Sums of squares for the gap of a 5-state chain with a matrix-product ground state

On an infinite chain with the states |0⟩, |1⟩, |2⟩, |3⟩, |4⟩, Ω has amplitudes ⋯A(s₁)A(s₂)⋯, where
A(0) = [[1,0,0], [0,2,0], [0,0,1]]
A(1) = [[1,0,0], [0,0,0], [0,0,0]]
A(2) = [[0,0,0], [1,0,0], [0,−1,0]]
A(3) = [[0,0,1], [0,0,0], [0,0,0]]
A(4) = [[0,1,0], [0,0,0], [2,0,0]]
In H = Σhᵢ, each h projects 2 adjacent sites on the kernel of their density matrix in Ω. Bound the bulk gap Δ.

All bounds are rounded outwards (lower ones down, upper ones up). The percentage width comes from the printed bounds, as does the percentage after “at least”, which is rounded down.

The entries of A(s₁)A(s₂) give the 2-site states that occur in Ω:
(1,1): |00⟩ + |01⟩ + |10⟩ + |11⟩ + 2|34⟩ + |42⟩
(1,2): |04⟩ + |14⟩ − |32⟩ + 2|40⟩
(1,3): |03⟩ + |13⟩ + |30⟩
(2,1): 2|02⟩ + |20⟩ + |21⟩
(2,2): 4|00⟩ + |24⟩
(2,3): |23⟩
(3,1): 2|04⟩ − |22⟩ + 2|40⟩ + 2|41⟩
(3,2): −|02⟩ − 2|20⟩ + 2|44⟩
(3,3): |00⟩ + 2|43⟩
They span 9 of 25 dimensions. Products of length 2 span all 3×3 matrices and 3 sites have exactly 9 zero-energy states. So on any longer stretch those differ only by their end indices, and Ω is the infinite chain's only one. The range of h, split into the parts P that it does not mix, is the orthogonal complement, spanned by these orthogonal vectors (squared norms in brackets):
P₁: φ₁ = |12⟩ (1)
P₂: φ₂ = |31⟩ (1)
P₃: φ₃ = |33⟩ (1)
P₄: φ₄ = |01⟩ − |10⟩ (2); φ₅ = |11⟩ − |42⟩ (2); φ₆ = |01⟩ + |10⟩ − |34⟩ (3); φ₇ = |01⟩ + |10⟩ − 3|11⟩ + 2|34⟩ − 3|42⟩ (24); φ₈ = 8|00⟩ − |01⟩ − |10⟩ − |11⟩ − 32|24⟩ − 2|34⟩ − |42⟩ − 4|43⟩ (1112)
P₅: φ₉ = |20⟩ − |21⟩ + |44⟩ (3); φ₁₀ = 6|02⟩ − 5|20⟩ − 7|21⟩ − 2|44⟩ (114)
P₆: φ₁₁ = |03⟩ − |13⟩ (2); φ₁₂ = |03⟩ + |13⟩ − 2|30⟩ (6)
P₇: φ₁₃ = |14⟩ + |32⟩ (2); φ₁₄ = |14⟩ − |32⟩ − |40⟩ + |41⟩ (4); φ₁₅ = 2|04⟩ − |40⟩ − |41⟩ (6); φ₁₆ = 4|04⟩ − 3|14⟩ + 24|22⟩ + 3|32⟩ + |40⟩ + 7|41⟩ (660)

The transfer map E(X) = ΣA(s)XA(s)ᵀ is [[2,1,1], [1,4,0], [4,1,1]] on X₁₁,X₂₂,X₃₃ and [[2,0,0], [−1,2,0], [2,0,1]] on X₁₂,X₂₃,X₃₁ (likewise transposed). From (x − 1)²(x − 2)⁴(x³ − 7x² + 9x + 8) = 0 its top eigenvalue is λ = 4.752, with left eigenvector L = diag(1, 1.685, 0.2666) and right R = diag(1, 1.331, 1.421). The next in modulus is 2.84, so the correlation length is 1.94.

Upper bound. Superpose, with phases zˣ = e^(ikx), the states in which site x has B in place of A, where B(0) = 4e₂₂ − e₃₃, B(1) = 0, B(2) = 2e₂₁, B(3) = −e₁₃, B(4) = 0 in matrix units eᵢⱼ. A term of H feels only the copies with B under it, and each φ with N ≠ 0 contributes (from unrounded λ, L and R, here and below):
φ | N = ⟨φ|BA + zAB⟩ | tr(N†LNR)/‖φ‖²
φ₅ | −2ze₁₁ | 2.0000
φ₆ | 2e₁₁ | 1.3333
φ₇ | (−4−6z)e₁₁ | 2.1667 + 2.0000 cos k
φ₈ | (4−2z)e₁₁ + 64ze₂₂ − 8e₃₃ | 8.2999 − 0.014388 cos k
φ₉ | −4ze₃₂ | 1.8917
φ₁₀ | 24ze₂₁ + (6+20z)e₃₂ | 9.8717 + 0.74671 cos k
φ₁₂ | 2e₁₃ | 0.94728
φ₁₃ | e₁₂ | 0.66531
φ₁₄ | (−1−4z)e₁₂ | 5.6551 + 2.6612 cos k
φ₁₅ | −4ze₁₂ − 4e₃₁ | 4.2591
φ₁₆ | (3+4z)e₁₂ + (−8−48z)e₃₁ | 1.0068 + 0.35856 cos k
The sum 38.097 + 5.7521 cos k, over λ²tr(LR) = 81.757, is the energy per site: 0.5363 at k = 0. Less their component 1.13 along Ω, copies 0,1,2,3 sites apart overlap by 1.30, 0.763, 0.475, 0.282, and the Fourier sum of all overlaps is the squared norm per site, 5.174. So Δ ≤ 0.104. The single mode Σₓe^(ikx)(Oₓ − ⟨O⟩)Ω with O = |0⟩⟨0| and k = 0 gives 0.256. Optimizing B on 1, 2, 3 sites (36, 180, 900 parameters, 6 s) gives Δ ≤ 0.103, 0.0972, 0.0964 at k = 0.

Lower bounds. Let εₘ be the least nonzero level of m consecutive terms with open ends. Terms more than 1 apart commute, so their products are ≥ 0, and ‖h‖ ≤ 1. Squaring the block and adding its translates, as Knabe did, then gives Δ ≥ (mεₘ − 1)/(m − 1), which no length below makes positive. More flexibly, a semidefinite program makes Σᵢⱼhᵢhⱼ/(m − |i − j|) − γΣhᵢ/m + Y⊗1 − 1⊗Y ≥ 0 on the block, where Y acts on the excited states of m − 1 terms, within each class of strings that they connect. Over all translates Y cancels and only distant products are missing, so H² ≥ γH and Δ ≥ γ.
m | largest matrix | εₘ ≥ | unknowns in Y | γ | seconds
2 | 42 | 0.1712 | 34 | fails (≈ −0.33) | 0.05
3 | 208 | 0.1340 | 1932 | 0.0638 | 5

What mattered at m = 3. Each version of that inequality is limited by a worst block state (uncertified), whose products at distance 0, 1, … add up to about the best γ, in units of its energy. With Y = 0 it has 30, 51, 19% of its energy on successive terms, whereas Y forces equal shares.
version | % of its energy in the leading parts of h | products by distance | γ
Y = 0 | P₆: 33, P₅: 28, P₄: 26, P₇: 12, the rest: 1 | 1.000, −1.305, 0.024 | none
no products beyond distance 1 | P₇: 32, P₄: 27, P₆: 24, P₅: 13, the rest: 4 | 1.000, −1.106 | none
full | P₇: 37, P₄: 31, P₅: 19, P₆: 8, the rest: 5 | 1.0000, −0.9834, 0.0473 | 0.0638
The best trial state puts <1, <1, <1, 33, 28, 2, 37% of its energy in P₁, P₂, P₃, P₄, P₅, P₆, P₇.

So 0.0638 ≤ Δ ≤ 0.0964, a width of 34% of the upper bound. The level ε₃ exceeds Δ by at least 39%. A ring of 6 sites has gap 0.0990 (uncertified), but these bounds are for the infinite chain.